Casimir bounds for a Heisenberg magnet on a tree of eight sites

Site i has spin sᵢ and spin vector Sᵢ (ħ = 1). Enclose the lowest eigenvalue E₀ of
  (a) H = S₁·S₂ + S₂·S₃ + S₂·S₄ + S₄·S₅ + S₄·S₆ + S₆·S₇ + S₆·S₈, with all spins 1/2
  (b) H = S₁·S₂ + S₂·S₃ + S₂·S₄ + S₄·S₅ + S₄·S₆ + S₆·S₇ + S₆·S₈, with spin 1/2 on sites 1, 2, 3, 6, 7 and 8; 3/2 on sites 4 and 5
  (c) H = −S₁·S₂ − S₂·S₃ + S₂·S₄ + 3S₄·S₅ + 3S₄·S₆ − S₆·S₇ + 3S₆·S₈, with all spins 1/2

Bounds are rounded outwards (lower ones down, upper ones up). Percentages come from the rounded numbers as printed.

(a) Giving each term its own lowest eigenvalue, E₀ ≥ −21/4. Larger blocks can do better, and the addition of angular momenta solves some of them.

If the spins of two groups of sites add up to p ≥ q, the scalar product of their spin vectors is at least −q(p + 1). Allowing stars (a site with some of its neighbours), write H as the sum of the left sides in
  S₄·S₅ ≥ −(1/2)·(3/2) = −3/4
  S₂·(S₁ + S₃ + S₄) ≥ −(1/2)·(5/2) = −5/4
  S₆·(S₄ + S₇ + S₈) ≥ −5/4
So E₀ ≥ −13/4 = −3.25.

For an upper bound, take −4a + 4b + 2c − d, where a = (1,2)(3,7)(4,5)(6,8), b = (1,8)(2,3)(4,5)(6,7), c = (1,3)(2,6)(4,5)(7,8), d = (1,2)(3,7)(4,6)(5,8) are products of singlets (↑↓ − ↓↑)/√2. Between two of them, Sᵢ·Sⱼ is −3/4 or 3/4 times the overlap if their bonds link i to j in an odd or even number of steps, and otherwise 0. So
  ⟨a|H|a⟩ = (3/4)(−1 − 1 − 1) = −9/4
  ⟨a|b⟩ = −1/4, ⟨a|H|b⟩ = (−3/16)(−1 − 1 − 1 − 1 − 1) = 15/16
  ⟨a|c⟩ = 1/4, ⟨a|H|c⟩ = (3/16)(−1 + 1 − 1 + 1 − 1) = −3/16
  ⟨a|d⟩ = 1/2, ⟨a|H|d⟩ = (3/8)(−1 − 1 − 1 − 1) = −3/2
  ⟨b|H|b⟩ = (3/4)(−1 − 1 − 1) = −9/4
  ⟨b|c⟩ = −1/4, ⟨b|H|c⟩ = (−3/16)(1 − 1 − 1 − 1 + 1) = 3/16
  ⟨b|d⟩ = −1/8, ⟨b|H|d⟩ = (−3/32)(−1 − 1 + 1 − 1 − 1 − 1 − 1) = 15/32
  ⟨c|H|c⟩ = (3/4)(−1) = −3/4
  ⟨c|d⟩ = 1/8, ⟨c|H|d⟩ = (3/32)(−1 + 1 + 1 − 1 − 1 + 1 − 1) = −3/32
  ⟨d|H|d⟩ = (3/4)(−1 − 1) = −3/2
and ⟨H⟩ = [16·(−9/4) − 32·(15/16) − 16·(−3/16) + 8·(−3/2) + 16·(−9/4) + 16·(3/16) − 8·(15/32) + 4·(−3/4) − 4·(−3/32) − 3/2]/[16 − 32·(−1/4) − 16·(1/4) + 8·(1/2) + 16 + 16·(−1/4) − 8·(−1/8) + 4 − 4·(1/8) + 1] = −927/332 ≤ −2.7921.

Hence −3.25 ≤ E₀ ≤ −2.7921, a gap of 16% of the trial energy's depth below the spectrum's mean (at 0). Numerically (uncertified) E₀ ≈ −2.9682, so the lower bound has 62% of the slack.

(b) Term by term, E₀ ≥ −37/4.

Allowing stars, write H as the sum of the left sides in
  S₄·S₅ ≥ −(3/2)·(5/2) = −15/4
  S₂·(S₁ + S₃ + S₄) ≥ −(1/2)·(7/2) = −7/4
  S₆·(S₄ + S₇ + S₈) ≥ −7/4
So E₀ ≥ −29/4 = −7.25.

For an upper bound, take the state with
  S₂ + S₅ (spin 2) and S₁ + S₃ + S₄ (spin 5/2) coupled to spin 1/2 up, with scalar product −7 and ⟨S₁ᶻ⟩ = ⟨S₃ᶻ⟩ = 7/30, ⟨S₂ᶻ⟩ = −1/6, ⟨S₄ᶻ⟩ = 7/10, ⟨S₅ᶻ⟩ = −1/2
  S₇ + S₈ (spin 1) and S₆ coupled to spin 1/2 up, with scalar product −1 and ⟨S₆ᶻ⟩ = −1/6, ⟨S₇ᶻ⟩ = ⟨S₈ᶻ⟩ = 1/3
In a group of sites at its largest spin p, Sᵢ acts as sᵢ/p times the group's spin, and an inner bond gives sᵢsⱼ. The moments follow from a rule: if spins p and q are coupled to total spin S with Sᶻ = S, the first has the mean z component [S(S+1) + p(p+1) − q(q+1)]/(2S + 2). A bond between separate factors of the state gives ⟨Sᵢᶻ⟩⟨Sⱼᶻ⟩. This gives ⟨H⟩ = −7/20 − 7/20 − 21/20 − 63/20 + (7/10)·(−1/6) − 1/2 − 1/2 = −361/60 ≤ −6.0166.

Hence −7.25 ≤ E₀ ≤ −6.0166, a gap of 20% of the trial energy's depth below the spectrum's mean (at 0). Numerically E₀ ≈ −6.6562, so the upper bound has 52% of the slack.

(c) Term by term, E₀ ≥ −33/4.

Allowing stars, write H as the sum of the left sides in
  −S₁·S₂ ≥ −1/4
  −S₂·S₃ ≥ −1/4
  −S₆·S₇ ≥ −1/4
  2S₄·S₅ ≥ −2·(1/2)·(3/2) = −3/2
  S₆·S₈ ≥ −(1/2)·(3/2) = −3/4
  S₄·(S₂ + S₅ + S₆) ≥ −(1/2)·(5/2) = −5/4
  2S₆·(S₄ + S₈) ≥ −2·(1/2)·2 = −2
The shared terms add up: 2 + 1 = 3 for S₄·S₅; 1 + 2 = 3 for S₆·S₈, S₄·S₆. So E₀ ≥ −25/4 = −6.25.

For an upper bound, take the state with
  the singlets S₄·S₅ = S₆·S₈ = −3/4
  S₁ᶻ = S₂ᶻ = S₃ᶻ = S₇ᶻ = 1/2
This gives ⟨H⟩ = −(1/2)·(1/2) − (1/2)·(1/2) + 3·(−3/4) + 3·(−3/4) = −5.

Hence −6.25 ≤ E₀ ≤ −5, a gap of 25% of the trial energy's depth below the spectrum's mean (at 0). Numerically E₀ ≈ −5.4793, so the lower bound has 62% of the slack.